Consistent marginals for a spin-(½, 1, 1) Heisenberg strip with three sites and one pentagon per cell

Each cell n ∈ ℤ has spins aₙ, bₙ and cₙ of lengths ½, 1 and 1 (ħ = 1), and

H = Σₙ [aₙ·cₙ + bₙ·aₙ₊₁ + aₙ·aₙ₊₁ + 2 cₙ·bₙ₊₁].

Bound the ground-state energy per cell, e, by requiring a cluster's density matrix to look translation invariant.

Gaps and percentages come from the printed, rounded numbers.

On the consecutive sites a₁, b₁, c₁, a₂, b₂ (written a₁…b₂), sharing each term equally among its copies gives

K = a₁·c₁ + b₁·a₂ + a₁·a₂ + 2 c₁·b₂,

whose translates add up to H. The lowest sectors of K begin at −5.096 for total spin 0 (4 multiplets), −5.4853 for 1 (9) and −3.638 for 2 (8). So e ≥ −5.486 (bounds are verified and rounded outwards). Averaged over translations, the true state has the same reduced density matrix (marginal) on a₁b₁ and a₂b₂, and minimizing ⟨K⟩ under that condition raises the bound to −5.335. To see what matters, each row below requires one more operator to have the same mean on all its copies in the cluster. Each was picked for its gain and simplicity, from up to 13 tried at that step.

operator | copies' means in the previous optimal density matrix | e ≥ | part of the full gain so far
aₙ·bₙ | 0.45, −0.20 | −5.335 | 100%

The multipliers of these conditions add terms that cancel between translates. Rounded, they give the certificate

K′ = a₁·c₁ + b₁·a₂ + a₁·a₂ + 2 c₁·b₂ + 0.25 a₁·b₁ − 0.25 a₂·b₂.

The lowest sectors of K′ begin at −5.329 for total spin 0, −5.3372 for 1 and −3.566 for 2. So e ≥ −5.338. The last row's −5.335 uses the multipliers before rounding, in a separate certificate.

On c₁…b₃, equal shares give −5.356, and equal marginals on c₁a₂b₂ and c₂a₃b₃ give −5.046.

operator | copies' means in the previous optimal density matrix | e ≥ | part of the full gain so far
aₙ·bₙ | 0.35, −0.45 | −5.059 | 96%
{aₙ₊₁·cₙ, cₙ·bₙ₊₁} (anticommutator) | 0.15, −0.08 | −5.047 | 99.7%

Rounded, the multipliers of these conditions give

K″ = a₂·c₂ + b₂·a₃ + a₂·a₃ + c₁·b₂ + c₂·b₃ + 0.1 a₂·b₂ − 0.1 a₃·b₃ + 0.1 {a₂·c₁, c₁·b₂} − 0.1 {a₃·c₂, c₂·b₃}.

The lowest sectors of K″ begin at −5.0614 for total spin 0, −5.040 for 1 and −3.547 for 2. So e ≥ −5.062. The last row's −5.047 uses the multipliers before rounding, and the full −5.046 uses all the conditions, in separate certificates.

Matrix-product states of bond dimension χ give e ≤ −4.027 (χ = 2), −4.485 (χ = 4), −4.706 (χ = 8), −4.751 (χ = 16) and −4.764 (χ = 32). The best product state found has −3.034, so the correlation energy is about 1.730. The table's three lower bounds impose no condition, equal means for the terms of H, and equal marginals. The gap from the third to −4.764 is given relative to the correlation energy.

best cluster tried of each length | states | no condition | terms of H | marginals | gap | time
a₁…b₂ | 108 | −5.486 | −5.486 | −5.335 | 33% | 0.5 s
c₁…b₃ | 324 | −5.356 | −5.356 | −5.046 | 16% | 0.2 s
a₁…a₃ | 648 | −5.072 | −4.994 | −4.994 | 13% | 0.3 s
b₁…c₃ | 2916 | −5.397 | −5.234 | −4.937 | 10% | 1 s
c₁…b₄ | 5832 | −5.020 | −4.908 | −4.857 | 5.4% | 8 s

Hence −4.857 ≤ e ≤ −4.764. The lower bound comes from the marginals on c₁…b₄, by a separate certificate that is not printed. On c₁…b₄, operators outside H close 35% of the gap left at −4.908.

uncertified mean | optimum on 5 spins | on 9 | trial state
aₙ·cₙ | −0.515 | −0.582 | −0.483
bₙ·aₙ₊₁ | −0.947 | −0.582 | −0.483
aₙ·aₙ₊₁ | −0.120 | −0.106 | −0.156
cₙ·bₙ₊₁ | −1.876 | −1.793 | −1.821
aₙ·bₙ | −0.001 | 0.007 | 0.002

The optimum has entropy 1.97 bits on a₁…b₂ but 2.58 on a₁b₁, a drop that no translation-invariant state can have. On c₁…b₄ the drop is 0.51 bits.

With coefficient g on O = cₙ·bₙ₊₁, equal marginals within b₁…c₃ and freshly optimized trial states with χ ≤ 16 give:

g | e ≥ | e ≤ | product state | gap | ⟨O⟩ at the optimum | in the trial state
0.5 | −2.331 | −2.215 | −1.545 | 17% | −1.696 | −1.531
1 | −3.191 | −3.012 | −2.038 | 18% | −1.733 | −1.645
2 | −4.937 | −4.751 | −3.034 | 11% | −1.772 | −1.836
3 | −6.788 | −6.641 | −4.033 | 5.6% | −1.929 | −1.929
4 | −8.754 | −8.590 | −5.033 | 4.6% | −1.988 | −1.964